A lower bound from overlapping impurity models for a 12-site piece of the triangular lattice in the Hubbard model

The sites, with one orbital each, lie on a triangular grid:

             1
   2   3   4   5
 6   7       8   9
          10
        11  12

The 17 nearest-neighbour bonds are 2–3–4–5, 6–7, 8–9, 10–11–12, 1–4, 1–5, 2–6, 2–7, 3–7, 4–8, 5–8, 5–9, 8–10 and 10–12. The Hamiltonian is H = −t Σ hᵢⱼ + U Σ nᵢ↑nᵢ↓, where hᵢⱼ = Σσ (c†ᵢσ cⱼσ + h.c.) hops along a bond. Here t = 1 and U = 6, so energies are in units of t.

We bound E₀, the lowest energy of this finite lattice model with 13 electrons, by writing H as small impurity models plus free electrons.

Bounds are rounded outwards (lower ones down, upper ones up). Gaps and their percentages come from the printed numbers.

The one-electron levels are −3.169, −2.550, −2.022, −0.753, −0.168, 0.368, 1 (three times), 1.420, 1.700 and 2.175, so 13 free electrons leave an open shell, with one in the three orbitals at 1. The best determinant found gives 0.234 and a Lanczos vector of spin 1/2 over 731,808 determinants gives E₀ ≤ −1.204. The difference, 1.438, serves as the correlation energy.

Let P be the spin-summed density matrix of free electrons at a temperature τ. For τ = 2, the best of seven tried for single sites, the chemical potential is 0.45 and the occupations, each rounded from its full value, are 1.72, 1.63, 1.55, 1.29, 1.15, 1.02, 0.86 (×3), 0.76, 0.70 and 0.59. In P, site i is tied to just one other orbital, its bath fᵢ ∝ Σ Pᵢⱼcⱼ over j ≠ i. Since 6n↑n↓ = 3(n − 1)² + 3(n − 1), we take from H, for each site, the two-orbital piece 3(nᵢ − 1)² − vΣσ(c†ᵢσfᵢσ + h.c.) + a(nᵢ − 1) + b(Σσ f†ᵢσfᵢσ − 1), with fᵢ normalized. What remains has no interaction, and the lowest energies of all the parts add up to a lower bound, although the fᵢ overlap. A piece's lowest energy is taken over all electron numbers. Below, fᵢ is row i of 100P, rounded and without its smallest entries, for the first of the equivalent sites; v, a and b are tuned; and the slack is the piece's mean in the symmetry-averaged trial state less its bound.

sites | fᵢ ∝ | v | a | b | energy ≥ | slack
1 | 22c₄ + 22c₅ − 2c₈ − 2c₉ | 0.69 | −1.44 | −0.36 | −0.5844 | 0.169
2, 7 | 22c₃ + 22c₆ + 22c₇ | 0.65 | −1.32 | −0.33 | −0.5219 | 0.136
3 | 22c₂ + 22c₄ + 22c₇ − 2c₆ | 0.72 | −1.44 | −0.3 | −0.6331 | 0.229
4 | 22c₁ + 22c₃ + 21c₅ + 21c₈ − 2c₉ | 0.76 | −1.33 | −0.37 | −0.6748 | 0.238
5 | 22c₁ + 22c₉ + 21c₄ + 21c₈ | 0.75 | −1.08 | −0.35 | −0.6434 | 0.220
6 | 22c₂ + 22c₇ − 2c₃ | 0.66 | −1.44 | −0.34 | −0.5468 | 0.194
8 | 22c₉ + 22c₁₀ + 21c₄ + 21c₅ − 2c₁ | 0.7 | −1.33 | −0.37 | −0.5884 | 0.180
9 | 22c₅ + 22c₈ − 2c₁ − 2c₄ | 0.7 | −1.48 | −0.37 | −0.6014 | 0.154
10 | 22c₈ + 22c₁₁ + 22c₁₂ | 0.69 | −1.39 | −0.36 | −0.5800 | 0.166
11, 12 | 23c₁₂ + 22c₁₀ | 0.59 | −1.38 | −0.28 | −0.4494 | 0.149

The 12 pieces add up to at least −6.7949. H's one-body matrix less theirs has eigenvalues e = 1.408, 1.437, 1.519, 1.563, 1.647, 1.668, 1.674, 1.678, 1.679, 1.726, 2.022 and 2.349, and the remainder is Σ e(n − 1) over those orbitals, plus (U/2)(13 − 12) = 3. With 13 electrons Σ e(n − 1) is at least −0.212, so E₀ ≥ 3 − 0.212 − 6.7949 = −4.0069. The 12 pieces' slacks add up to 2.120, which is 76% of the 2.8029 between this and the upper bound.

With P unrounded, τ sets how far the baths reach. A piece can also be a bond with its baths (orthogonalized to it and each other), any one-body terms and tuned shares of U. Each bound is found and verified in about 0.3 s for sites and 1.2 s for bonds, and gaps are shares of the correlation energy.

τ | neighbours' share of Σ Pᵢⱼ², i ≠ j | E₀ ≥ from 12 sites | gap | E₀ ≥ from 17 bonds | gap
0.1 | 79% | −5.741 | 316% | −3.094 | 131%
0.2 | 82% | −5.412 | 293% | −3.042 | 128%
0.3 | 85% | −5.004 | 264% | −2.972 | 123%
0.5 | 91% | −4.380 | 221% | −2.840 | 114%
0.7 | 95% | −4.073 | 200% | −2.727 | 106%
1 | 98% | −3.819 | 182% | −2.607 | 98%
2 | 99.7% | −3.814 | 182% | −2.562 | 94%

Without baths, the bounds and gaps are −9.544 (580%) for sites, −7.299 (424%) for bonds, −3.647 (170%) for triples and −2.427 (85%) for connected sets of four. At best, −2.427 ≤ E₀ ≤ −1.204. At other U, the best of those temperatures give:

U | best determinant | E₀ ≤ | τ | E₀ ≥ from sites | gap | τ | E₀ ≥ from bonds | gap
0.5 | −13.8493 | −13.8935 | 0.1 | −14.0819 | 426% | 0.1 | −13.9522 | 133%
1 | −12.121 | −12.299 | 0.2 | −12.784 | 272% | 0.1 | −12.462 | 92%
2 | −8.722 | −9.411 | 1 | −10.465 | 153% | 0.3 | −9.889 | 69%
4 | −3.308 | −4.751 | 1 | −6.736 | 138% | 1 | −5.756 | 70%
8 | 3.014 | 1.729 | 2 | −1.229 | 230% | 2 | 0.171 | 121%